# Bounds from the two-particle reduced Hamiltonian: two Si–Cl σ bonds of dichlorosilylene

Dichlorosilylene (Cl₂Si, SMILES Cl[Si]Cl, with its heavy atoms numbered from the left). Bond lengths in Å: Cl1–Si, Si–Cl3 2.05. We keep 4 electrons in 4 delocalized RHF/cc-pVDZ orbitals, named by their main parts, and freeze the other 44. Filled in the mean field: 1 = σ(Cl1–Si) + σ(Si–Cl3), 2 = σ(Cl1–Si) − σ(Si–Cl3). Empty: 3 = σ*(Cl1–Si) + σ*(Si–Cl3), 4 = σ*(Cl1–Si) − σ*(Si–Cl3).

H = Σ h_pq E_pq + ½ Σ (pq|rs) (E_pq E_rs − δ_qr E_ps), where E_pq = a†_p↑ a_q↑ + a†_p↓ a_q↓. It is defined by these rounded integrals, in units of 10 millihartree, with h_pq = h_qp and (pq|rs) = (qp|rs) = (rs|pq). Any others are zero.
h11 = −199, h22 = −190, h33 = −103, h44 = −114, h14 = 2, h23 = −2
(11|11) = 45, (11|22) = 44, (11|33) = 32, (11|44) = 38, (22|22) = 44, (22|33) = 33, (22|44) = 36, (33|33) = 35, (33|44) = 31, (44|44) = 37
(12|12) = 19, (13|13) = 3, (14|14) = 6, (23|23) = 4, (24|24) = 4, (34|34) = 3
(11|14) = 1, (11|23) = 2, (22|14) = 2, (22|23) = 2, (33|14) = −2, (33|23) = −3, (44|14) = −3
(12|13) = 4, (12|24) = 7, (12|34) = 6, (13|24) = 3, (13|34) = 1, (14|23) = 4, (24|34) = 2

Proved bounds are rounded outwards, and the gaps between them come from the printed numbers. Means, estimates and other approximate numbers below are rounded one at a time, so a list of them can miss its exact total in the last digit, and one that shows as zero may just be small. The bounds and gains that are used to compare choices come from unrounded coefficients, so a proof with rounded ones can differ from them. Choices that are combined are tuned again together, so their gains do not simply add.

The aim is to bound the lowest energy E of 4 electrons from below, with a proof that diagonalizes only a two-particle matrix.

## A trial state

H is small enough to diagonalize numerically, so we use the ground state and its energy to choose a short trial state, allowing up to nine configurations and 36 determinants in all. For an upper bound, mix these configurations, where |2200⟩ means a†_1↑ a†_1↓ a†_2↑ a†_2↓ acting on the vacuum, and so on:
φ1 = |2200⟩
φ2 = |↑↓↑↓⟩ − |↑↓↓↑⟩ − |↓↑↑↓⟩ + |↓↑↓↑⟩
φ3 = |0202⟩
φ4 = |2020⟩
The determinant |2200⟩ has the energy −2·199 − 2·190 + 45 + 44 + 4·44 − 2·19 = −551. By the Slater–Condon rules, the lower triangle of ⟨φi|H + 551|φj⟩ is
φ1: 0
φ2: −14, 690
φ3: 6, 16, 160
φ4: 4, 16, 0, 149
Take ψ = 50 φ1 + φ2 − 2 φ3 − φ4. Then ⟨ψ|H + 551|ψ⟩ = −1617 and ⟨ψ|ψ⟩ = 2509, so E ≤ −551 − 1617/2509 ≤ −551.64.

## Putting every pair in the lowest pair state

Each of N particles belongs to N − 1 pairs, so H is the sum over all pairs of M/(N − 1), where M = h(1) + h(2) + (N − 1) v(1, 2) is Coleman's reduced Hamiltonian for two particles, and v is the repulsion. If M's lowest eigenvalue is m, then M − m is a sum of projectors on pair states, each of which contributes the square of an operator that removes a pair. There are N(N − 1)/2 pairs, so E ≥ N m/2.

Write s12 for the singlet pair state of orbitals 1 and 2, t12 for their triplets, and so on. The diagonal of M is 2 h_pp + (N − 1)(pp|pp) for s_pp, and h_pp + h_qq + (N − 1)((pp|qq) ± (pq|pq)) for s_pq and t_pq. All eigenvalues below include the off-diagonal elements too, and were bounded in exact arithmetic.

With N = 4 electrons, the diagonal is
s11 −263, s12 −200, s13 −197, s14 −181, s22 −248, s23 −182, s24 −184, s33 −101, s34 −115, s44 −117
t12 −314, t13 −215, t14 −217, t23 −206, t24 −208, t34 −133
Its lowest singlet and triplet eigenvalues are at least −315.7 and −316.33, so E ≥ −2·316.33 = −632.66.

The same can be done with the 4 holes. The completely filled state has the energy −273. Holes repel each other as electrons do, and their one-particle matrix is minus the Fock matrix of that state, h′_pq = −h_pq − Σ_r (2 (pq|rr) − (pr|rq)):
h′11 = −46, h′22 = −53, h′33 = −114, h′44 = −120, h′14 = 8, h′23 = 5

With N = 4 holes, the diagonal is
s11 43, s12 90, s13 −55, s14 −34, s22 26, s23 −56, s24 −53, s33 −123, s34 −132, s44 −129
t12 −24, t13 −73, t14 −70, t23 −80, t24 −77, t34 −150
Its lowest singlet and triplet eigenvalues are at least −137.67 and −150.1, so E ≥ −273 − 2·150.1 = −573.2.

Holes do better, so go on with holes. The bound is still about 21.6 below the upper bound.

## Limits on how the pairs can be distributed

From now on let s12 and t12 also stand for the mean numbers of hole pairs in those states, and n1 for the mean number of holes in orbital 1. Counting pairs gives 3 n1 = 2 s11 + Σ_q (s1q + t1q), over q ≠ 1. The bound lets all 6 pairs sit in one state, which fermions can't do. None of these quantities can be negative:
- 3 − Σ s, summed over all singlet states, which is half the excess of the total spin squared over its least value.
- 1 − n_p + s_pp, 2 − n_p − n_q + 2 s_pq and 6 − 3 n_p − 3 n_q + 2 t_pq, from squaring the operators that add a pair of holes (the D condition).
- n_p − 2 s_pp, n_p + s_pq − t_pq and 3 n_p − 3 s_pq − t_pq, from squaring the operators that flip a spin in p, or move a particle from p to q without or with a spin matrix (the G condition).
Subtracting any positive multiples of them from H only lowers it, and changes only the diagonal of M and a constant. Subtracting x s_pq or x t_pq lowers that element by 3x, and subtracting x n_p lowers each element by x for each of its particles in p.

Optimizing all 45 quantities together shows that they could raise the bound to about −558.81 (computed, not proved), and we look for a short proof that comes close to that. We add a few quantities at a time, and stop when the rest would close little of the gap to the upper bound.

## Round 1

The bound so far would be reached by about these numbers of pairs, after sharing out any under 0.1 among the rest:
t34 = 6
They imply n ≈ (0.00, 0.00, 2.00, 2.00), against (0.00, 0.00, 2.00, 2.00) in ψ. By itself a quantity can help only if it is negative for these numbers, and it can be used most heavily if it is nearly zero in ψ. Each table has a selection of the quantities not yet subtracted. Of those that are clearly negative, it has up to seven that are most negative compared with their effect on M, and any with Σ s. Of those that are clearly positive, it has the one that is smallest in ψ. The last column is what each quantity would add alone, with the best multiples (computed, not proved).

| quantity | for these numbers | in ψ | gain |
| --- | --- | --- | --- |
| 3 − Σ s | 3.00 | 0.00 | 0.0 |
| 1 − n3 + s33 | −1.00 | 0.00 | 8.9 |
| 1 − n4 + s44 | −1.00 | 0.00 | 7.1 |
| 2 − n3 − n4 + 2 s34 | −2.00 | 0.00 | 5.2 |
| n3 + s34 − t34 | −4.00 | 0.01 | 10.3 |
| n4 + s34 − t34 | −4.00 | 0.00 | 10.3 |

Optimizing these together, and leaving out those that add little, leads us to subtract
3.7(1 − n3 + s33) + 2.6(n3 + s34 − t34)

This leaves the constant 3.7 to pay, and the diagonal of M becomes
s11 43, s12 90, s13 −53.9, s14 −34, s22 26, s23 −54.9, s24 −53, s33 −131.9, s34 −138.7, s44 −129
t12 −24, t13 −71.9, t14 −70, t23 −78.9, t24 −77, t34 −141.1
Its lowest singlet and triplet eigenvalues are at least −141.35 and −141.21, so E ≥ −273 − 2·141.35 − 3.7 = −559.4.

## Where the slack is

As we saw, all the quantities together give about −558.81. They only change the diagonal of M. The full D, Q and G conditions, whose squares also mix different orbitals, would give about −551.83 with the same limit on the spin (both computed, not proved).

The lower bound is at most 7.76 below the upper bound. Evaluating each nonnegative part in ψ shows where that slack lies.

| part | slack |
| --- | --- |
| 3.7(1 − n3 + s33) | 0.00 |
| 2.6(n3 + s34 − t34) | 0.02 |
| the pairs above the lowest eigenvalue of M | 7.74 |

## Result

So −559.40 ≤ E ≤ −551.64 is proved for this Hamiltonian. The window is 7.76 wide (about 78 millihartree). Diagonalizing in floating point gives E ≈ −551.81, which isn't part of the proof.

# The same method for two Si–Cl σ bonds of dichlorosilylene with its Cl1–Si and Si–Cl3 bonds stretched to 2.80 Å

Dichlorosilylene (Cl₂Si, SMILES Cl[Si]Cl, with its heavy atoms numbered from the left), with its Cl1–Si and Si–Cl3 bonds stretched from 2.05 to 2.80 Å. We keep 4 electrons in 4 delocalized RHF/cc-pVDZ orbitals, named by their main parts, and freeze the other 44. Filled in the mean field: 1 = σ(Cl1–Si) + σ(Si–Cl3), 2 = σ(Cl1–Si) − σ(Si–Cl3). Empty: 3 = σ*(Cl1–Si) − σ*(Si–Cl3), 4 = σ*(Cl1–Si) + σ*(Si–Cl3).

H = Σ h_pq E_pq + ½ Σ (pq|rs) (E_pq E_rs − δ_qr E_ps), where E_pq = a†_p↑ a_q↑ + a†_p↓ a_q↓. It is defined by these rounded integrals, in units of 10 millihartree, with h_pq = h_qp and (pq|rs) = (qp|rs) = (rs|pq). Any others are zero.
h11 = −131, h22 = −130, h33 = −103, h44 = −98, h13 = −1, h24 = −2
(11|11) = 32, (11|22) = 32, (11|33) = 28, (11|44) = 26, (22|22) = 32, (22|33) = 27, (22|44) = 27, (33|33) = 33, (33|44) = 29, (44|44) = 32
(12|12) = 15, (13|13) = 6, (14|14) = 3, (23|23) = 4, (24|24) = 5, (34|34) = 3
(11|13) = 2, (11|24) = 2, (22|13) = 3, (22|24) = 2, (33|13) = −4, (33|24) = −3, (44|13) = −3, (44|24) = −4
(12|14) = 5, (12|23) = 6, (12|34) = 5, (13|24) = 5, (14|23) = 3, (14|34) = 1, (23|34) = 2

The aim is to bound the lowest energy E of 4 electrons from below, with a proof that diagonalizes only a two-particle matrix.

## A trial state

H is small enough to diagonalize numerically, so we use the ground state and its energy to choose a short trial state, allowing up to nine configurations and 36 determinants in all. For an upper bound, mix these configurations, where |↑2↓0⟩ means a†_1↑ a†_2↑ a†_2↓ a†_3↓ acting on the vacuum, and so on:
φ1 = |2200⟩
φ2 = |↑↑↓↓⟩ + |↑↓↑↓⟩ − 2|↑↓↓↑⟩ − 2|↓↑↑↓⟩ + |↓↑↓↑⟩ + |↓↓↑↑⟩
φ3 = |0220⟩
φ4 = |2002⟩
φ5 = |↑2↓0⟩ − |↓2↑0⟩
φ6 = |2020⟩
The determinant |2200⟩ has the energy −2·131 − 2·130 + 32 + 32 + 4·32 − 2·15 = −360. By the Slater–Condon rules, the lower triangle of ⟨φi|H + 360|φj⟩ is
φ1: 0
φ2: −30, 894
φ3: 6, 0, 59
φ4: 5, 0, 0, 64
φ5: 2, 36, −10, 0, 62
φ6: 4, 30, 15, 3, −12, 57
Take ψ = 50 φ1 + 2 φ2 − 5 φ3 − 4 φ4 − 4 φ5 − 4 φ6. Then ⟨ψ|H + 360|ψ⟩ = −6565 and ⟨ψ|ψ⟩ = 2637, so E ≤ −360 − 6565/2637 ≤ −362.48.

## Putting every pair in the lowest pair state

All eigenvalues below include the off-diagonal elements too, and were bounded in exact arithmetic.

With N = 4 electrons, the diagonal is
s11 −166, s12 −120, s13 −132, s14 −142, s22 −164, s23 −140, s24 −132, s33 −107, s34 −105, s44 −100
t12 −210, t13 −168, t14 −160, t23 −164, t24 −162, t34 −123
Its lowest singlet and triplet eigenvalues are at least −214.93 and −214.23, so E ≥ −2·214.93 = −429.86.

The same can be done with the 4 holes. The completely filled state has the energy −191. Holes repel each other as electrons do, and their one-particle matrix is minus the Fock matrix of that state, h′_pq = −h_pq − Σ_r (2 (pq|rr) − (pr|rq)):
h′11 = −49, h′22 = −50, h′33 = −85, h′44 = −87, h′13 = 10, h′24 = 13

With N = 4 holes, the diagonal is
s11 −2, s12 42, s13 −32, s14 −49, s22 −4, s23 −42, s24 −41, s33 −71, s34 −76, s44 −78
t12 −48, t13 −68, t14 −67, t23 −66, t24 −71, t34 −94
Its lowest singlet and triplet eigenvalues are at least −86.76 and −95.15, so E ≥ −191 − 2·95.15 = −381.3.

Holes do better, so go on with holes. The bound is still about 18.8 below the upper bound.

## Limits on how the pairs can be distributed

From now on let s12 and t12 also stand for the mean numbers of hole pairs in those states, and n1 for the mean number of holes in orbital 1. Counting pairs gives 3 n1 = 2 s11 + Σ_q (s1q + t1q), over q ≠ 1. None of these quantities can be negative:
- 3 − Σ s, summed over all singlet states, which is half the excess of the total spin squared over its least value.
- 1 − n_p + s_pp, 2 − n_p − n_q + 2 s_pq and 6 − 3 n_p − 3 n_q + 2 t_pq, from squaring the operators that add a pair of holes (the D condition).
- n_p − 2 s_pp, n_p + s_pq − t_pq and 3 n_p − 3 s_pq − t_pq, from squaring the operators that flip a spin in p, or move a particle from p to q without or with a spin matrix (the G condition).
Subtracting x s_pq or x t_pq lowers that element by 3x, and subtracting x n_p lowers each element by x for each of its particles in p.

Optimizing all 45 quantities together shows that they could raise the bound to about −371.07 (computed, not proved), and we look for a short proof that comes close to that.

## Round 1

The bound so far would be reached by about these numbers of pairs, after sharing out any under 0.1 among the rest:
t12 = 0.11, t34 = 5.89
They imply n ≈ (0.04, 0.04, 1.96, 1.96), against (0.05, 0.04, 1.94, 1.97) in ψ. The last column is what each quantity would add alone, with the best multiples (computed, not proved).

| quantity | for these numbers | in ψ | gain |
| --- | --- | --- | --- |
| 3 − Σ s | 3.00 | 0.00 | 0.0 |
| 1 − n3 + s33 | −0.96 | 0.02 | 5.7 |
| 1 − n4 + s44 | −0.96 | 0.01 | 5.0 |
| n1 + s12 − t12 | −0.07 | 0.06 | 0.3 |
| n2 + s12 − t12 | −0.07 | 0.05 | 0.4 |
| 2 − n3 − n4 + 2 s34 | −1.93 | 0.03 | 4.4 |
| n3 + s34 − t34 | −3.93 | 0.04 | 8.9 |
| n4 + s34 − t34 | −3.93 | 0.07 | 8.9 |

Optimizing these together, and leaving out those that add little, leads us to subtract
1.4(1 − n4 + s44) + 2.3(n3 + s34 − t34)

This leaves the constant 1.4 to pay, and the diagonal of M becomes
s11 −2, s12 42, s13 −34.3, s14 −47.6, s22 −4, s23 −44.3, s24 −39.6, s33 −75.6, s34 −83.8, s44 −79.4
t12 −48, t13 −70.3, t14 −65.6, t23 −68.3, t24 −69.6, t34 −88
Its lowest singlet and triplet eigenvalues are at least −89.31 and −89.38, so E ≥ −191 − 2·89.38 − 1.4 = −371.16.

## Where the slack is

As we saw, all the quantities together give about −371.07. They only change the diagonal of M. The full D, Q and G conditions, whose squares also mix different orbitals, would give about −362.73 with the same limit on the spin (both computed, not proved).

The lower bound is at most 8.68 below the upper bound.

| part | slack |
| --- | --- |
| 1.4(1 − n4 + s44) | 0.01 |
| 2.3(n3 + s34 − t34) | 0.09 |
| the pairs above the lowest eigenvalue of M | 8.57 |
| rounding of the total and of the rows above | 0.01 |

## Result

So −371.16 ≤ E ≤ −362.48 is proved for this Hamiltonian. The window is 8.68 wide (about 87 millihartree). Diagonalizing in floating point gives E ≈ −362.70, which isn't part of the proof.

# The same method for 5 electrons in 4 orbitals of the aminoxyl radical

The aminoxyl radical (H₂NO, SMILES N[O]). Bond lengths in Å: N–O 1.28. We keep 5 electrons in 4 localized ROHF/6-31G orbitals of the doublet, and freeze the other 12. Filled in the mean field: 1 = σ(N–O), 2 = s(O). Half filled: 3 = π*(N–O). Empty: 4 = σ*(N–O).

H = Σ h_pq E_pq + ½ Σ (pq|rs) (E_pq E_rs − δ_qr E_ps), where E_pq = a†_p↑ a_q↑ + a†_p↓ a_q↓. It is defined by these rounded integrals, in units of 10 millihartree, with h_pq = h_qp and (pq|rs) = (qp|rs) = (rs|pq). Any others are zero.
h11 = −362, h22 = −355, h33 = −288, h44 = −240, h12 = −38, h13 = 4, h14 = 45, h23 = 1, h24 = 7, h34 = −2
(11|11) = 84, (11|22) = 56, (11|33) = 60, (11|44) = 76, (22|22) = 86, (22|33) = 68, (22|44) = 58, (33|33) = 66, (33|44) = 60, (44|44) = 75
(12|12) = 3, (13|13) = 3, (14|14) = 21, (23|23) = 11, (24|24) = 6, (34|34) = 3
(11|12) = 5, (11|13) = −1, (11|14) = −3, (11|23) = −1, (11|24) = −8, (11|34) = 1, (22|12) = −1, (22|13) = −1, (22|14) = −18, (22|24) = 6, (22|34) = 1, (33|12) = 3, (33|13) = −1, (33|14) = −11, (33|24) = −2, (33|34) = 1, (44|12) = 3, (44|13) = −1, (44|14) = −3, (44|24) = −6
(12|14) = −3, (12|24) = −3, (13|14) = 1, (13|23) = 3, (13|34) = −2, (14|24) = −2, (23|34) = −3

The aim is to bound the lowest energy E of 5 electrons from below, with a proof that diagonalizes only a two-particle matrix.

## A trial state

H is small enough to diagonalize numerically, so we use the ground state and its energy to choose a short trial state, allowing up to nine configurations and 36 determinants in all. For an upper bound, mix these configurations, where |22↑0⟩ means a†_1↑ a†_1↓ a†_2↑ a†_2↓ a†_3↑ acting on the vacuum, and so on:
φ1 = |22↑0⟩
φ2 = |02↑2⟩
φ3 = |↑↓↑2⟩ − |↓↑↑2⟩
φ4 = |20↑2⟩
φ5 = |2↑↑↓⟩ − 2|2↑↓↑⟩ + |2↓↑↑⟩
The determinant |22↑0⟩ has the energy −2·362 − 2·355 − 288 + 84 + 86 + 4·56 + 2·60 + 2·68 − 2·3 − 3 − 11 = −1092. By the Slater–Condon rules, the lower triangle of ⟨φi|H + 1092|φj⟩ is
φ1: 0
φ2: 21, 237
φ3: 4, −59, 440
φ4: 6, 3, −47, 255
φ5: 9, 0, 6, −9, 678
Take ψ = 100 φ1 − 9 φ2 − 2 φ3 − 3 φ4 − φ5. Then ⟨ψ|H + 1092|ψ⟩ = −23426 and ⟨ψ|ψ⟩ = 10104, so E ≤ −1092 − 23426/10104 ≤ −1094.31.

## Putting every pair in the lowest pair state

All eigenvalues below include the off-diagonal elements too, and were bounded in exact arithmetic.

With N = 5 electrons, the diagonal is
s11 −388, s12 −481, s13 −398, s14 −214, s22 −366, s23 −327, s24 −339, s33 −312, s34 −276, s44 −180
t12 −505, t13 −422, t14 −382, t23 −415, t24 −387, t34 −300
Its lowest singlet and triplet eigenvalues are at least −521.19 and −507.96, so E ≥ −2.5·521.19 = −1302.975.

The same can be done with the 3 holes. The completely filled state has the energy −761. Holes repel each other as electrons do, and their one-particle matrix is minus the Fock matrix of that state, h′_pq = −h_pq − Σ_r (2 (pq|rr) − (pr|rq)):
h′11 = −79, h′22 = −75, h′33 = −137, h′44 = −193, h′12 = 23, h′13 = 2, h′14 = 14, h′23 = 1, h′24 = 7, h′34 = −2

With N = 3 holes, the diagonal is
s11 10, s12 −36, s13 −90, s14 −78, s22 22, s23 −54, s24 −140, s33 −142, s34 −204, s44 −236
t12 −48, t13 −102, t14 −162, t23 −98, t24 −164, t34 −216
Its lowest singlet and triplet eigenvalues are at least −246.32 and −217.01, so E ≥ −761 − 1.5·246.32 = −1130.48.

Holes do better, so go on with holes. The bound is still about 36.2 below the upper bound.

## Limits on how the pairs can be distributed

From now on let s12 and t12 also stand for the mean numbers of hole pairs in those states, and n1 for the mean number of holes in orbital 1. Counting pairs gives 2 n1 = 2 s11 + Σ_q (s1q + t1q), over q ≠ 1. The bound lets all 3 pairs sit in one state, which fermions can't do. None of these quantities can be negative:
- 1.5 − Σ s, summed over all singlet states, which is half the excess of the total spin squared over its least value.
- 1 − n_p + s_pp, 2 − n_p − n_q + 2 s_pq and 6 − 3 n_p − 3 n_q + 2 t_pq, from squaring the operators that add a pair of holes (the D condition).
- n_p − 2 s_pp, n_p + s_pq − t_pq and 3 n_p − 3 s_pq − t_pq, from squaring the operators that flip a spin in p, or move a particle from p to q without or with a spin matrix (the G condition).
Subtracting x s_pq or x t_pq lowers that element by 2x, and subtracting x n_p lowers each element by x for each of its particles in p.

Optimizing all 45 quantities together shows that they could raise the bound to about −1100.46 (computed, not proved), and we look for a short proof that comes close to that.

## Round 1

The bound so far would be reached by about these numbers of pairs, after sharing out any under 0.1 among the rest:
s44 = 3
They imply n ≈ (0.00, 0.00, 0.00, 3.00), against (0.02, 0.00, 1.00, 1.98) in ψ. That puts more than two holes in orbital 4. The last column is what each quantity would add alone, with the best multiples (computed, not proved).

| quantity | for these numbers | in ψ | gain |
| --- | --- | --- | --- |
| 1.5 − Σ s | −1.50 | 0.00 | 22.0 |
| 1 − n3 + s33 | 1.00 | 0.00 | 0.0 |
| n4 − 2 s44 | −3.00 | 0.00 | 28.3 |
| 2 − n1 − n4 + 2 s14 | −1.00 | 0.00 | 25.3 |
| 6 − 3 n1 − 3 n4 + 2 t14 | −3.00 | 0.01 | 28.1 |
| 2 − n2 − n4 + 2 s24 | −1.00 | 0.02 | 12.1 |
| 6 − 3 n2 − 3 n4 + 2 t24 | −3.00 | 0.05 | 27.3 |
| 2 − n3 − n4 + 2 s34 | −1.00 | 0.01 | 6.0 |

Optimizing these together, and leaving out those that add little, leads us to subtract
16(1.5 − Σ s) + 9.8(2 − n3 − n4 + 2 s34)

This leaves the constant 43.6 to pay, and the diagonal of M becomes
s11 42, s12 −4, s13 −48.2, s14 −36.2, s22 54, s23 −12.2, s24 −98.2, s33 −90.4, s34 −191.6, s44 −184.4
t12 −48, t13 −92.2, t14 −152.2, t23 −88.2, t24 −154.2, t34 −196.4
Its lowest singlet and triplet eigenvalues are at least −197.49 and −197.54, so E ≥ −761 − 1.5·197.54 − 43.6 = −1100.91.

## Where the slack is

As we saw, all the quantities together give about −1100.46. They only change the diagonal of M. The full D, Q and G conditions, whose squares also mix different orbitals, would give about −1094.55 with the same limit on the spin (both computed, not proved).

The lower bound is at most 6.60 below the upper bound.

| part | slack |
| --- | --- |
| 16(1.5 − Σ s) | 0.00 |
| 9.8(2 − n3 − n4 + 2 s34) | 0.10 |
| the pairs above the lowest eigenvalue of M | 6.49 |
| rounding of the total and of the rows above | 0.01 |

## Result

So −1100.91 ≤ E ≤ −1094.31 is proved for this Hamiltonian. The window is 6.60 wide (about 66 millihartree). Diagonalizing in floating point gives E ≈ −1094.42, which isn't part of the proof.